The transverse-field Ising model on a cube, at Γ = 1.5

With Pauli matrices on 8 sites, H = C − Γ Σ Xᵢ and C = Σ J ZᵢZⱼ over 12 bonds:
J = 1 on 1–2, 1–4, 1–6, 2–3, 2–7, 3–4, 3–8, 4–5, 5–6, 5–8, 6–7, 7–8
Bound the lowest energy E₀.

Bounds are rounded outwards (lower ones down, upper ones up), and the values g(b) are rounded down before they are summed. Errors come from the printed bounds.

C is least, −12, in 2 configurations, such as {1,3,5,7} down. So −12 − 8×1.5 = −24 ≤ E₀ ≤ −12. Give each site half of its bonds' energy, of size at most ½Σ|J|. Xᵢ anticommutes with that, so E₀ ≥ −8×√(1.5² + 1.5²) ≥ −16.971.

No off-diagonal element is positive, so E₀ ≥ min Hψ/ψ over configurations, for any ψ > 0 (Barta). Take ψ = r^(C/2) with r = 0.746. If flipping site i raises C by 2bᵢ, then Hψ/ψ = Σ g(bᵢ) with g(b) = −b/2 − 1.5×0.746ᵇ, which is at least −2.123 at b = 3, −1.619 at 1, −1.511 at −1, −2.114 at −3. The worst configuration at each value of C:
C | configurations | down spins of the worst | Hψ/ψ
−12 | 2 | {1,3,5,7} | 8g(3) ≥ −16.984
−6 | 16 | {1,3,5} | 4g(3) + 3g(1) + g(−3) ≥ −15.463
−4 | 30 | {1,2,3,5} | 2g(3) + 4g(1) + 2g(−1) ≥ −13.744
−2 | 48 | {1,2,5} | g(3) + 4g(1) + 3g(−1) ≥ −13.132
0 | 64 | {1,3} | 2g(3) + 2g(1) + 2g(−1) + 2g(−3) ≥ −14.734
2 | 48 | {1,2,3} | 3g(1) + 4g(−1) + g(−3) ≥ −13.015
4 | 30 | {1,2} | 2g(1) + 4g(−1) + 2g(−3) ≥ −13.51
6 | 16 | {1} | g(3) + 3g(−1) + 4g(−3) ≥ −15.112
12 | 2 | {} | 8g(−3) ≥ −16.912
So Barta's bound is E₀ ≥ −16.984.

The eigenvector certifies −15.19107 ≤ E₀ ≤ −15.19106. It has mean X ≈ 0.58, and weight ≈ 0.51 on the 2 minima of C. Optimized Barta and Rayleigh bounds, with sizes counted after symmetry, and errors from that upper end relative to the 3.19106 that it gains below −12:
  log ψ ∝ C (1 parameter): −16.971 (56%) and −14.907 (8.9%)
  + ZᵢZⱼ at distance 2 (2 parameters): −15.736 (17%) and −15.129 (1.9%)
  + all ZᵢZⱼ (3 parameters): −15.523 (10%) and −15.148 (1.3%)
  + any function of each bᵢ (4 parameters): −15.354 (5.1%) and −15.175 (0.50%)
Minimizing ⟨H⟩ subject only to ⟨O†O⟩ ≥ 0 needs no enumeration. It gives −15.549 (11%; 10 moments) with O spanned by 1 and single Paulis, −15.549 (11%; 15 moments) with bond ZZ too and −15.243 (1.6%; 58 moments, 0.1 s) with all bond strings.

The two simple lower bounds at other fields, each retuned:
Γ | anticommutation ≥ | r | Barta ≥ | E₀ ≤
0.25 | −12.17 | 0.44 | −12.18 | −12.08
1 | −14.43 | 0.672 | −14.43 | −13.35
3 | −26.84 | 0.8518 | −26.84 | −25.11
10 | −80.90 | 0.9514 | −80.90 | −80.30